Ring puckering of 2,2-dichlorooxetane

Let x measure the puckering of the four-membered ring in 2,2-dichlorooxetane (SMILES ClC1(Cl)CCO1), as mass-weighted distance from planarity along a relaxed path, in units of 2.1 √u Å. In cm⁻¹, on the whole line,

H = −3.82 d²/dx² + V, V = −175.2x² + 271.7x⁴ + 88.4x⁶.

V was fitted to MP2/def2-TZVP energies for |x| ≤ 1.2 (rms error 0.5 cm⁻¹); the rounded numbers define H. Bound the lowest even and odd levels, E₀ and E₁, and their difference δ. All claims are about this model, not about experiment.

Bounds, including derived ones and any figure marked "at most", are rounded outwards (lower ones down, upper ones up). Widths, ratios and the percentage come from the printed numbers.

V has minima of −25.82 at x = ±0.532, with harmonic quantum 77.49. A tangent to V as a function of x² is an oscillator that lies under it:

V ≈ −29.02 + 10.9857x² + (324.56 + 88.4x²)(x² − 0.299)².

Dropping the last term gives E₀ ≥ −22.6, from −29.02 + √(3.82·10.9857). That falls short of the best upper bound below by 86% of the zero-point energy, 23.53. The tangent at x² = 0.37 gives E₁ ≥ 0.0, from −46.15 + 3√(3.82·62.1639).

Bazley and Fox keep part of what was dropped: R² ≥ RPR for any projector P. For that take

V = −1017.6712 + 1105.352x² + (519.22 + 88.4x²)(x² − 1.4)².

Its oscillator has states |n⟩ at −1017.6712 + 64.9803(2n + 1), and R = x² − 1.4 has ⟨n|R|n⟩ = 0.02939(2n + 1) − 1.4 and ⟨n + 2|R|n⟩ = 0.02939√((n + 1)(n + 2)). The rest of V is 519.22R² + 88.4(xR)². With P on the first N states of a given parity (in the last square, on x times those), only finitely many levels move. For N = 1, R|0⟩ = −1.371|0⟩ + 0.04157|2⟩ and xR|1⟩ = −0.2249|0⟩ − 0.2967|2⟩ + 0.02469|4⟩, so the even block is

[27.17, −23.68, −0.49; −23.68, −684.09, −0.65; −0.49, −0.65, −432.79],

with lowest eigenvalue at least −684.9; the first unmoved even level is −172.9. The smaller of the two bounds E₀, and is still below the tangent bound. Upper ends in the table are Ritz values in the same N + 2 states.

N | E₀ | E₁ | δ | width/final δ | time
1 | [−685, 2] | [−557, 26] | [−559, 711] | 56 | 7 ms
2 | [−422, −1] | [−296, 22] | [−295, 444] | 33 | 9 ms
4 | [−2.56, −2.29] | [20.164, 20.224] | [22.45, 22.79] | 0.015 | 10 ms
6 | [−2.2994, −2.2938] | [20.2170, 20.2220] | [22.510, 22.522] | 0.00053 | 10 ms
8 | [−2.293941, −2.293913] | [20.221929, 20.221984] | [22.515842, 22.515925] | 3.7×10⁻⁶ | 10 ms

The two brackets separate at N = 4. At N = 2 the lower bound on E₀ is off by at most 420 and the upper one by at most 1.3. The last row also gives E₂ in [72.34841, 72.34875] and E₃ in [132.77565, 132.77664]. Since E₀ < V(0) = 0, the ground state of 2,2-dichlorooxetane dips at planarity; the higher eigenvalues of the last row's matrices show that exactly 1 level lies below the barrier. The splitting is 675.00 to 675.02 GHz. E₃ − E₂ is 2.7 times δ.

With the same V and other masses, and R chosen afresh for each:

change | kinetic coefficient | N | E₀ | δ | lower end/22.515842
D for H throughout | 2.83 | 8 | [−4.55839, −4.55837] | [16.154, 16.155] | 0.717
T for H throughout | 2.29 | 8 | [−5.91658, −5.91654] | [12.547, 12.548] | 0.557

Gaps and ratios use the printed bounds unless stated. Intermediate decimals and uncertified values are each rounded from full precision. The final bounds are the row N = 8, and the worked block is the row N = 1.